Temple and Schur bounds for V₄ as a butterfly

All 4 sites are V⁴⁺ (s = 1/2). H = Σ J Sᵢ·Sⱼ over 5 bonds (model values, cm⁻¹):
J = 100 on 1–2
J = 70 on 1–3, 2–4
J = 60 on 1–4, 2–3
Bound E(S), the lowest energy of total spin S, and find the ground state's spin.

Bounds are rounded outwards (lower ones down, upper ones up), and the terms of Schur's sum are rounded up. Errors and differences come from the printed numbers.

With S(…) summing spins, H is H₀ = 100 S₁·S₂ + 60 S(1,2)·S(3,4) plus V = 10 S₁·S₃ + 10 S₂·S₄. If S(1,2) and S(3,4) have spins a and b, H₀ has Kambe's levels ε = 20 a(a+1) − 30 b(b+1) + 30 S(S+1) − 75. Piece by piece,
  10 S₁·S₃ ≥ −10×(1/2)×(1/2 + 1) = −7.5
  10 S₂·S₄ ≥ −10×(1/2)×(1/2 + 1) = −7.5
So V ≥ −7.5 − 7.5 = −15.

By Weyl, a sector's nth level is at least its nth ε − 15; ρ is this bound for n = 2. Its first Kambe state has ⟨H⟩ = η ≥ E, where each bond of V adds J × projection factors × the dot product of the groups it joins. V's squared elements w to other states follow from 6j symbols, and only nonzero ones are listed. Temple gives E ≥ η − Σw/(ρ − η) if η < ρ. The Schur complement gives E ≥ L if L < ρ and Σ w/(ε − 15 − L) ≤ η − L.

S = 1, 3 multiplets: (a, b) = (0, 1) at ε = −75, (1, 1) at −35, (1, 0) at 25.
  η = −75 + 0 + 0 = −75, and ρ = −50.
  To (1, 0) at 25: w = (10 + 10)²×1/16 = 25
  Temple: E ≥ −75 − 25/25 ≥ −76.000.
  Schur: L = −75.294 works, as 25/85.294 ≤ 0.2932 ≤ 0.294.

S = 0, 2 multiplets: (a, b) = (1, 1) at ε = −95, (0, 0) at −75.
  η = −95 + 10×(1/2)×(1/2)×(−2) + 10×(1/2)×(1/2)×(−2) = −105, and ρ = −90.
  To (0, 0) at −75: w = (10 + 10)²×3/16 = 75
  Temple: E ≥ −105 − 75/15 ≥ −110.000.
  Schur: L = −108.957 works, as 75/18.957 ≤ 3.9564 ≤ 3.957.

Diagonalization certifies −75.2494 ≤ E(1) ≤ −75.2493. Errors from that upper end, relative to η − E ≈ −75 + 75.2493 = 0.2493, with Schur and Ritz keeping the lowest Kambe states exactly:
  Weyl: ≥ −90 (5917%)
  Temple: ≥ −76.000 (301%)
  1 to 2 states: ≥ −75.294 (18%), ≤ −75 (100%)
With the true second level, about −40.00, in place of ρ, Temple's formula would give −75 − 25/35 ≈ −75.714, an error of 186%.

For other spins Weyl gives E(2) ≥ 70 from (1, 1). So S = 0 is lowest, by between −75.2494 + 105 = 29.7506 and −75.2493 + 108.957 = 33.7077 cm⁻¹.